Where Temple's bound loses for ¹Σ⁺, ³Σ⁺ and ³Π in BeHeH⁵⁺ (line, R = 0.6 bohr)

Two electrons move in the continuum around fixed nuclei: Be, H and He lie on a line in that order, with spacing R, where R = 0.6. In atomic units Ĥ = h₁ + h₂ + 1/r₁₂, with h = −∇²/2 − 4/r_Be − 1/r_H − 2/r_He. Energies omit the nuclear repulsion, 2/0.6 + 4/0.6 + 8/1.2 ≈ 16.667. The point group is C∞v, of whose rotations about the z axis only multiples of 45° are used to sort the states. In each of the sectors ¹Σ⁺ (totally symmetric), ³Σ⁺ and ³Π (transforming like x), the levels are E₀ ≤ E₁ ≤ …, with each multiplet counted once. How is a trial function's residual spread over kinetic energy, and what does weighting it gain?

Bounds are rounded outwards (lower ones and ρ down, upper ones up), and gaps and percentages come from the printed numbers. Gaps, w and w·m are rounded up, and shares of ‖r‖² down.

Certified lower bounds on the levels of h include −11.439 (1σ), −6.866 (2σ), −4.516 (1π), −3.898 (3σ), −3.459 (4σ), −2.779 (2π) and −2.225 (3π). Their sums bound the levels of Ĥ, as the repulsion is positive. Bazley's projection, 1/r₁₂ ≥ (Q r₁₂ Q)⁻¹ with Q spanned by the pairs of 39 orbitals, restores part of it:

sector | some low configurations without repulsion | Bazley's E₀ ≥ | Bazley's E₁ ≥
¹Σ⁺ | (1σ)² −22.878, 1σ 2σ −18.305, 1σ 3σ −15.337 | −20.751 | −17.089
³Σ⁺ | 1σ 2σ −18.305, 1σ 3σ −15.337, 1σ 4σ −14.898 | −17.327 | −14.471
³Π | 1σ 1π −15.955, 1σ 2π −14.218, 1σ 3π −13.664 | −14.966 | −13.537

For a normalized ψ of K symmetrized correlated Gaussians, λ = ⟨Ĥ⟩ is an upper bound and r = (Ĥ − λ)ψ is the residual. If λ < ρ ≤ E₁, then (Ĥ − E₀)(Ĥ − ρ) ≥ 0, which gives Temple's E₀ ≥ λ − ‖r‖²/(ρ − λ). Even with half its kinetic energy, h is certified to stay above −21. So with T the electrons' kinetic energy and any s > 0, Ĥ + c ≥ (T + s)/2 for c = 42 + s/2. Dividing the product by Ĥ + c discounts the residual's short wavelengths, and gives the weighted bound E₀ ≥ λ − μ(ρ + c)/(ρ − λ) for a certified μ ≥ 2⟨r|(T + s)⁻¹|r⟩. Both norms are rounded up far enough to cover the rounding of λ.

Both norms come from m(t) = ⟨r|exp(−tT)|r⟩, in which kinetic energies above about 1/t are damped: ‖r‖² = m(0), and μ must be at least 2∫exp(−st)m(t)dt over t > 0. That integrand is convex, so trapezoids overestimate it, and any μ ≥ Σ w·m will do. The weight w is exp(−st) times the lengths of the intervals beside t, with 2/s for the unbounded one. Each sector's first table has m for several bases, and that sum for the largest, all rounded up. Its second compares some smaller bases' gaps with their error, estimated by the height δ of their λ above the best one.

¹Σ⁺ has ρ = −17.089, s = 10 and c = 47:

t | m, K = 16 | m, K = 64 | m, K = 256 | w | w·m
0 | 34.7 | 4.82 | 0.996 | 2.00×10⁻⁷ | 2.00×10⁻⁷
2×10⁻⁷ | not computed | not computed | 0.0658 | 1.00×10⁻⁶ | 6.58×10⁻⁸
1×10⁻⁶ | not computed | not computed | 0.0141 | 4.80×10⁻⁶ | 6.77×10⁻⁸
5×10⁻⁶ | not computed | 0.569 | 0.00406 | 1.90×10⁻⁵ | 7.72×10⁻⁸
2×10⁻⁵ | not computed | 0.271 | 0.00161 | 9.50×10⁻⁵ | 1.53×10⁻⁷
0.0001 | 7.30 | 0.0902 | 0.000538 | 0.000480 | 2.59×10⁻⁷
0.0005 | 2.01 | 0.0233 | 0.000181 | 0.00190 | 3.44×10⁻⁷
0.002 | 0.694 | 0.00780 | 7.13×10⁻⁵ | 0.00932 | 6.65×10⁻⁷
0.01 | 0.140 | 0.00175 | 1.63×10⁻⁵ | 0.0435 | 7.10×10⁻⁷
0.05 | 0.0204 | 0.000203 | 1.71×10⁻⁶ | 0.116 | 1.99×10⁻⁷
0.2 | 0.00218 | 2.17×10⁻⁵ | 1.86×10⁻⁷ | 0.0474 | 8.82×10⁻⁹

The sum is at most 2.75×10⁻⁶. With μ = 2.75×10⁻⁶ and λ = −20.5715794 the gap is 2.75×10⁻⁶·29.911/3.4825794 ≤ 0.0000237, against Temple's 0.996/3.4825794 ≤ 0.286. So E₀ ∈ [−20.5716031, −20.5715794].

K | λ | δ | ‖r‖² | μ | Temple gap/δ | weighted gap/δ
4 | −20.396 | 0.176 | 80.5 | 0.323 | 138 | 17
8 | −20.525 | 0.0466 | 44.1 | 0.0932 | 275 | 17
16 | −20.561 | 0.0106 | 34.7 | 0.0259 | 943 | 21
32 | −20.5702 | 0.00138 | 12.6 | 0.00342 | 2623 | 21
64 | −20.57146 | 0.000119 | 4.82 | 0.000322 | 11631 | 23

³Σ⁺ has ρ = −14.471, s = 10 and c = 47:

t | m, K = 16 | m, K = 64 | m, K = 256 | w | w·m
0 | 26.1 | 5.42 | 0.972 | 1.00×10⁻⁶ | 9.72×10⁻⁷
1×10⁻⁶ | not computed | not computed | 0.0479 | 5.00×10⁻⁶ | 2.40×10⁻⁷
5×10⁻⁶ | not computed | not computed | 0.0131 | 1.90×10⁻⁵ | 2.49×10⁻⁷
2×10⁻⁵ | not computed | 0.629 | 0.00481 | 9.50×10⁻⁵ | 4.57×10⁻⁷
0.0001 | 7.00 | 0.225 | 0.00167 | 0.000480 | 8.02×10⁻⁷
0.0005 | 2.73 | 0.0640 | 0.000569 | 0.00190 | 1.09×10⁻⁶
0.002 | 1.18 | 0.0203 | 0.000218 | 0.00932 | 2.04×10⁻⁶
0.01 | 0.254 | 0.00405 | 5.00×10⁻⁵ | 0.0435 | 2.18×10⁻⁶
0.05 | 0.0331 | 0.000426 | 6.41×10⁻⁶ | 0.116 | 7.44×10⁻⁷
0.2 | 0.00409 | 3.51×10⁻⁵ | 6.69×10⁻⁷ | 0.0474 | 3.18×10⁻⁸

The sum is at most 8.81×10⁻⁶. With μ = 8.81×10⁻⁶ and λ = −17.310179 the gap is 8.81×10⁻⁶·32.529/2.839179 ≤ 0.000101, against Temple's 0.972/2.839179 ≤ 0.343. So E₀ ∈ [−17.310280, −17.310179].

K | λ | δ | ‖r‖² | μ | Temple gap/δ | weighted gap/δ
4 | −17.071 | 0.239 | 61.4 | 0.328 | 99 | 17
8 | −17.229 | 0.0812 | 40.1 | 0.136 | 179 | 20
16 | −17.292 | 0.0182 | 26.1 | 0.0373 | 508 | 24
32 | −17.3072 | 0.00298 | 13.0 | 0.00664 | 1538 | 26
64 | −17.30987 | 0.000309 | 5.42 | 0.000816 | 6179 | 30

³Π has ρ = −13.537, s = 10 and c = 47 (its Gaussians also reach ³Φ, which Bazley's bound puts above −12.709):

t | m, K = 16 | m, K = 64 | m, K = 256 | w | w·m
0 | 16.8 | 3.78 | 1.26 | 1.00×10⁻⁶ | 1.26×10⁻⁶
1×10⁻⁶ | not computed | not computed | 0.104 | 5.00×10⁻⁶ | 5.20×10⁻⁷
5×10⁻⁶ | not computed | not computed | 0.0333 | 1.90×10⁻⁵ | 6.33×10⁻⁷
2×10⁻⁵ | not computed | 0.223 | 0.0122 | 9.50×10⁻⁵ | 1.16×10⁻⁶
0.0001 | 2.90 | 0.0910 | 0.00446 | 0.000480 | 2.15×10⁻⁶
0.0005 | 1.17 | 0.0307 | 0.00158 | 0.00190 | 3.01×10⁻⁶
0.002 | 0.488 | 0.0120 | 0.000642 | 0.00932 | 5.99×10⁻⁶
0.01 | 0.129 | 0.00345 | 0.000187 | 0.0435 | 8.14×10⁻⁶
0.05 | 0.0226 | 0.000521 | 3.05×10⁻⁵ | 0.116 | 3.54×10⁻⁶
0.2 | 0.00305 | 6.83×10⁻⁵ | 3.37×10⁻⁶ | 0.0474 | 1.60×10⁻⁷

The sum is at most 2.66×10⁻⁵. With μ = 2.66×10⁻⁵ and λ = −14.949149 the gap is 2.66×10⁻⁵·33.463/1.412149 ≤ 0.000631, against Temple's 1.26/1.412149 ≤ 0.893. So E₀ ∈ [−14.949780, −14.949149].

K | λ | δ | ‖r‖² | μ | Temple gap/δ | weighted gap/δ
1 | −13.651 | 1.30 | 68.3 | 1.82 | 461 | 411
2 | −14.564 | 0.385 | 70.2 | 0.580 | 178 | 49
4 | −14.804 | 0.145 | 50.1 | 0.216 | 273 | 39
8 | −14.908 | 0.0411 | 33.1 | 0.0714 | 587 | 42
32 | −14.9478 | 0.00135 | 8.67 | 0.00296 | 4552 | 52

At most 2.72 m(t) of ‖r‖² can lie at kinetic energies T < 1/t, so the rest lies higher. That share is shown for the largest basis, using a lower bound on its ‖r‖². The table also gives the factors by which the error and the two norms fall as K grows, and the enclosure's width relative to the ionization energy (the ion's ground energy, from a separate trial function, less this level's upper bound: −11.437 + 20.571 = 9.134 for ¹Σ⁺, −11.437 + 17.310 = 5.873 for ³Σ⁺, −11.437 + 14.949 = 3.512 for ³Π).

sector | share of ‖r‖² | K | δ falls by | μ by | ‖r‖² by | width | seconds for the largest basis
¹Σ⁺ | 1 − 2.72·0.0658/0.994 ≥ 81% at T > 5000000 | 16 → 64 | 89 | 80 | 7.2 | 0.00026% | 48
³Σ⁺ | 1 − 2.72·0.0479/0.971 ≥ 86% at T > 1000000 | 16 → 64 | 59 | 46 | 4.8 | 0.0017% | 46
³Π | 1 − 2.72·0.104/1.24 ≥ 77% at T > 1000000 | 4 → 32 | 107 | 73 | 5.8 | 0.018% | 69